Choosing moments to bound the energy of a seven-site cluster with eight bonds in the Hubbard model

The seven sites have one orbital each, and the eight bonds are 1–2–3, 4–5–6–7, 1–6, 2–4 and 2–6. The Hamiltonian is H = −t Σ hᵢⱼ + U Σ nᵢ↑nᵢ↓, where hᵢⱼ = Σσ (c†ᵢσ cⱼσ + h.c.) hops along a bond. Here t = −1 and U = 6, so energies are in units of |t|.

E₀ is the lowest energy of this finite lattice model with five electrons. Which of 11 families of constraints raise a lower bound on it most?

Bounds are rounded outwards (lower ones down, upper ones up), and in the table of candidates, shares between 1.5% and 2% are rounded down. Unless stated otherwise, gaps and percentages come from the printed numbers.

The one-electron levels are −2.247, −1.461, −0.555, 0, 0.761, 0.802 and 2.700, so five free electrons leave an open shell, with one in the orbital at −0.555, at a total of −7.97. With the interaction, the best determinant found gives E₀ ≤ −4.389, and a Lanczos vector of spin 1/2 over 735 determinants gives E₀ ≤ −5.245. Their difference, 0.856, serves as the correlation energy.

A ground state chosen with total Sᶻ = ½ makes the matrix ⟨A†B⟩ positive semidefinite for A, B in any list of operators, and has ⟨A†(Σnᵢ − 5)⟩ = ⟨A†(Sᶻ − ½)⟩ = 0, so the least ⟨H⟩ under these conditions is a lower bound. The first list has 1, cᵢσ, nᵢ, nᵢ↑nᵢ↓, cᵢ↑cᵢ↓, the spins Sᵢ and their adjoints. Operators that lead to an impossible sector are set to annihilate the state. Averaging over the symmetry (2↔6, 3↔7, 4↔5) leaves 159 unknown moments, and the bound is −7.970, which up to rounding is no better than dropping the interaction. No state has the optimal moments found. They make site 2 empty, single and double with probabilities p₀ = 0.014, p₁ = 0.986 and p₂ = 0.000, for which Cauchy–Schwarz limits √(⟨h₁₂⟩² + ⟨h₂₃⟩² + ⟨h₂₄⟩² + ⟨h₂₆⟩²) to √(8p₁)(√p₀ + √p₂) = 0.33, yet they have √(1.065² + 1.210² + 0.945² + 0.416²) = 1.91.

At site 2 the equations of motion are
  [c₂↑, H] = c₁↑ + c₃↑ + c₄↑ + c₆↑ + 6n₂↓c₂↑,
  [n₂↓c₂↑, H] = 6n₂↓c₂↑ + (n₂↓c₁↑ − S⁻₂c₁↓ + c†₁↓c₂↑c₂↓) + (n₂↓c₃↑ − S⁻₂c₃↓ + c†₃↓c₂↑c₂↓) + (n₂↓c₄↑ − S⁻₂c₄↓ + c†₄↓c₂↑c₂↓) + (n₂↓c₆↑ − S⁻₂c₆↓ + c†₆↓c₂↑c₂↓).
They suggest some of these 11 candidates, each taken together with adjoints, spin-rotated images and i ↔ j:
- Hubbard operators: nᵢ↓cᵢ↑ on the 7 sites
- hops: Σσ c†ᵢσ cⱼσ on the 8 bonds
- singlet pairs: cᵢ↑cⱼ↓ − cᵢ↓cⱼ↑ on the 8 bonds
- spin-dressed electrons: Sᶻᵢcⱼ↑ + S⁻ᵢcⱼ↓ on the 8 bonds
- charge-dressed electrons: nᵢcⱼ↑ on the 8 bonds
- pair-dressed holes: c†ⱼ↓cᵢ↑cᵢ↓ on the 8 bonds
- spin-3/2 operators: S⁺ᵢcⱼ↓ on the 8 bonds
- assisted hops: Σσ (nᵢ,−σ − ½)c†ᵢσ cⱼσ on the 8 bonds
- distant spin dressings: Sᶻᵢcₖ↑ + S⁻ᵢcₖ↓ on the 10 pairs i, k two bonds apart
- distant charge dressings: nᵢcₖ↑ on the 10 pairs i, k two bonds apart
- three-site density matrices: ρ ⪰ 0 on the 13 connected triples

Each round tries every candidate left. The table gives the share of the remaining gap that it closes, and the best is kept. A row ends when its family is kept. We stop after six rounds. Figures for sets whose bounds aren't printed use unrounded values.

candidate | round 1 | round 2 | round 3 | round 4 | round 5 | round 6
Hubbard operators | 71% | 51%
hops | 17% | 15% | 10% | 2% | 1.9% | 1.6%
singlet pairs | 17% | 4% | 3% | 0.2% | 0.1% | 0.1%
spin-dressed electrons | 0% | 39% | 41%
charge-dressed electrons | 16% | 20% | 17% | 15% | 20% | 25%
pair-dressed holes | 43% | 38% | 21% | 17% | 20%
spin-3/2 operators | 0% | 18% | 10% | 10% | 9% | 8%
assisted hops | 40% | 19% | 19% | 5% | 3% | 1%
distant spin dressings | 0% | 13% | 23% | 28%
distant charge dressings | 0.3% | 3% | 6% | 8% | 12% | 14%
three-site density matrices | 75%

round | added | moments | largest block | seconds for the kept set | E₀ ≥ | gap/correlation energy
1 | three-site density matrices | 1301 | 11 | 2.2 | −5.914 | 78%
2 | Hubbard operators | 1311 | 11 | 2.2 | −5.576 | 39%
3 | spin-dressed electrons | 1419 | 16 | 3.2 | −5.441 | 23%
4 | distant spin dressings | 1951 | 26 | 5.5 | −5.387 | 17%
5 | pair-dressed holes | 2323 | 34 | 7.7 | −5.358 | 13%
6 | charge-dressed electrons | 2793 | 42 | 13 | −5.330 | 9.9%

The spin-dressed electrons work together with the three-site density matrices: they raise the bound by under 0.001 in round 1, but by 0.261 in round 2. Once the three-site density matrices are in, the gain from Hubbard operators falls from 1.948 to 0.338. Leaving one family out of the final set multiplies its gap by 1.26 (three-site density matrices), 1.99 (Hubbard operators), 1.90 (spin-dressed electrons), 1.52 (distant spin dressings), 1.33 (pair-dressed holes) and 1.33 (charge-dressed electrons).

Here are some uncertified moments of the optima found, beside the symmetry-averaged trial state's.

moment | round 1 | round 2 | round 6 | trial state
⟨n₁⟩ | 0.738 | 0.730 | 0.733 | 0.722
⟨n₂⟩ | 0.725 | 0.710 | 0.711 | 0.712
⟨n₃⟩ | 0.724 | 0.761 | 0.767 | 0.776
⟨n₄⟩ | 0.681 | 0.665 | 0.655 | 0.651
⟨n₁↑n₁↓⟩ | 0.008 | 0.011 | 0.012 | 0.013
⟨n₂↑n₂↓⟩ | 0.044 | 0.043 | 0.045 | 0.048
⟨n₃↑n₃↓⟩ | 0.009 | 0.010 | 0.010 | 0.011
⟨n₄↑n₄↓⟩ | 0.020 | 0.018 | 0.020 | 0.022
⟨h₁₂⟩ | −0.679 | −0.723 | −0.708 | −0.709
⟨h₂₃⟩ | −1.007 | −0.947 | −0.930 | −0.934
⟨h₂₄⟩ | −1.009 | −0.890 | −0.837 | −0.821
⟨h₂₆⟩ | −0.527 | −0.437 | −0.415 | −0.411
⟨h₄₅⟩ | −0.928 | −0.944 | −0.936 | −0.957
⟨S₁·S₂⟩ | −0.023 | −0.033 | −0.062 | −0.061
⟨S₂·S₃⟩ | −0.238 | −0.197 | −0.199 | −0.210
⟨S₂·S₄⟩ | −0.186 | −0.129 | −0.133 | −0.132
⟨S₂·S₆⟩ | −0.032 | 0.021 | −0.011 | −0.011

The mean occupations per one-electron orbital, each rounded on its own, are:

level | round 1 | round 2 | round 6 | trial state
−2.247 | 1.988 | 1.788 | 1.765 | 1.771
−1.461 | 1.518 | 1.565 | 1.546 | 1.553
−0.555 | 0.672 | 0.955 | 0.923 | 0.910
0.000 | 0.685 | 0.383 | 0.389 | 0.368
0.761 | 0.063 | 0.086 | 0.106 | 0.114
0.802 | 0.021 | 0.176 | 0.200 | 0.209
2.700 | 0.054 | 0.047 | 0.072 | 0.074

With the multipliers checked in interval arithmetic, the families kept give −5.330 ≤ E₀ ≤ −5.245. For other values of U, here is the bracket with the first list and Hubbard operators, and the share of it that one more family closes.

U | −8 | −2 | 1 | 2 | 4 | 8 | 16
E₀ ≤ | −19.853 | −10.160 | −7.158 | −6.529 | −5.707 | −4.966 | −4.491
E₀ ≥ | −20.992 | −10.458 | −7.229 | −6.747 | −6.231 | −5.907 | −5.703
hops | 0% | 0% | 0% | 0% | 0% | 0% | 0%
singlet pairs | 0% | 0% | 0% | 0% | 0% | 0% | 0%
spin-dressed electrons | 15% | 32% | 55% | 57% | 62% | 69% | 71%
charge-dressed electrons | 36% | 44% | 45% | 43% | 44% | 50% | 52%
pair-dressed holes | 28% | 31% | 32% | 27% | 17% | 13% | 6%
spin-3/2 operators | 7% | 3% | 6% | 4% | 2% | 1% | 1%
assisted hops | 13% | <0.1% | 0% | 4% | 19% | 40% | 54%
distant spin dressings | 8% | 14% | 35% | 31% | 23% | 18% | 12%
distant charge dressings | 13% | 16% | 22% | 15% | 7% | 4% | 3%
three-site density matrices | 61% | 55% | 46% | 45% | 50% | 62% | 69%